Where the heavier nuclei go in LiH₄⁶⁺ as a piece of the body-centred cubic lattice

Sites 1–5 are fixed at (0,0,1), (1,1,0), (2,2,1), (2,2,3) and (3,3,2), in units of 1.1/√3. Arrangement I has Li on 1; II has Li on 2; III has Li on 3; IV has Li on 4; V has Li on 5. The other sites hold protons. An electron in ℝ³ has H = −½Δ − Σ Zᵢ/rᵢ in atomic units, Zᵢ being the 5 charges and rᵢ its distances to them. How do I, II, III, IV and V rank by the ground energy E, and by E + U with the nuclear repulsion U?

Bounds are rounded outwards (lower ones down, upper ones up). Differences and the percentage come from the printed bounds.

First, each one's point group, its repulsion, and the upper bound from an atomic orbital exp(−Zᵢrᵢ) on the best site:
I (Cs): U = 6/1.1 + 1/√(4.84/3) + 3/√(9.68/3) + 1/√(13.31/3) + 4/2.2 + 3/√(22.99/3) is in [11.28859, 11.28860]. Site 1 feels the potential 1/1.1 + 1/1.80 + 1/2.2 + 1/2.77 ≈ 2.28, and gives E ≤ −6.77.
II (Cs): U = 8/1.1 + 1/√(4.84/3) + 1/√(9.68/3) + 3/√(13.31/3) + 4/2.2 + 1/√(22.99/3) is in [12.22041, 12.22042]. Site 2 feels the potential 2/1.1 + 1/2.11 + 1/2.2 ≈ 2.75, and gives E ≤ −7.23.
III (Cs): U = 8/1.1 + 3/√(4.84/3) + 3/√(9.68/3) + 1/√(13.31/3) + 2/2.2 + 1/√(22.99/3) is in [13.04980, 13.04981]. Site 3 feels the potential 2/1.1 + 1/1.27 + 1/1.80 ≈ 3.16, and gives E ≤ −7.64.
IV (Cs): U = 6/1.1 + 3/√(4.84/3) + 1/√(9.68/3) + 3/√(13.31/3) + 4/2.2 + 1/√(22.99/3) is in [11.97682, 11.97683]. Site 4 feels the potential 1/1.1 + 1/1.27 + 1/2.11 + 1/2.2 ≈ 2.62, and gives E ≤ −7.11.
V (Cs): U = 8/1.1 + 1/√(4.84/3) + 1/√(9.68/3) + 1/√(13.31/3) + 4/2.2 + 3/√(22.99/3) is in [11.99337, 11.99338]. Site 5 feels the potential 2/1.1 + 1/2.2 + 1/2.77 ≈ 2.63, and gives E ≤ −7.12.

By Lieb's monotonicity theorem, E can't fall if none of the 10 distances shrinks. No matching of equal nuclei does that for any two of I, II, III, IV and V.

Write E = −k²/2. Relative to −½Δ + k²/2, each k/rᵢ has the eigenvalue 1/n on the nth shell of Sturmians (hydrogen orbitals with exponent k) about its site. Raising these to 1/(N+1) past shell N can only strengthen the attraction, and dropping them only weaken it, so finite matrices enclose E (Birman–Schwinger). The table has these enclosures, and how many of the 10 pairs they order.
N | I | II | III | IV | V | by E | by E+U | time
2 | [−9.44, −5.00] | [−9.48, −5.32] | [−9.50, −5.52] | [−9.45, −5.25] | [−9.48, −5.38] | 0 | 0 | 60 ms
4 | [−7.58, −5.89] | [−7.84, −6.47] | [−8.05, −7.06] | [−7.76, −6.35] | [−7.84, −6.36] | 0 | 0 | 0.1 s
6 | [−7.12, −6.41] | [−7.49, −6.98] | [−7.81, −7.47] | [−7.40, −6.87] | [−7.45, −6.82] | 3 | 3 | 0.2 s
8 | [−6.98, −6.63] | [−7.39, −7.14] | [−7.75, −7.58] | [−7.29, −7.03] | [−7.32, −7.02] | 7 | 7 | 0.8 s
11 | [−6.90, −6.74] | [−7.34, −7.22] | [−7.709, −7.634] | [−7.24, −7.11] | [−7.26, −7.12] | 7 | 9 | 5.5 s

N = 11 leaves open II/IV, II/V, IV/V in E, and IV/V in E + U. The ground state is invariant under its point group, and the same shells give a floor ρ under the second invariant level. So an invariant Gaussian trial function with variance σ² has Temple's E ≥ ⟨H⟩ − σ²/(ρ − ⟨H⟩).
II: 410 functions (10 s) give E ≤ ⟨H⟩ ≤ −7.291262 and σ² ≤ 0.000487; with ρ = −4.6, E(II) ≥ −7.291262 − 0.000487/2.691262 ≥ −7.29145.
IV: 410 functions (10 s) give E ≤ ⟨H⟩ ≤ −7.188251 and σ² ≤ 0.000457; with ρ = −4.58, E(IV) ≥ −7.188251 − 0.000457/2.608251 ≥ −7.18843.
V: 410 functions (10 s) give E ≤ ⟨H⟩ ≤ −7.206559 and σ² ≤ 0.000473; with ρ = −4.56, E(V) ≥ −7.206559 − 0.000473/2.646559 ≥ −7.20674.

With the best bounds above, the differences in E are II − III in [0.348, 0.418], V − II in [0.08452, 0.08490], IV − V in [0.01812, 0.01849] and I − IV in [0.28, 0.42]. So III < II < V < IV < I. The widest enclosure is 18% of the least difference between III and I, 0.74. The differences in E + U are V − I in [0.26, 0.40], IV − V in [0.00156, 0.00195], II − IV in [0.14038, 0.14077] and III − II in [0.411, 0.481]. So I < V < IV < II < III. V beats IV although its nuclei repel more.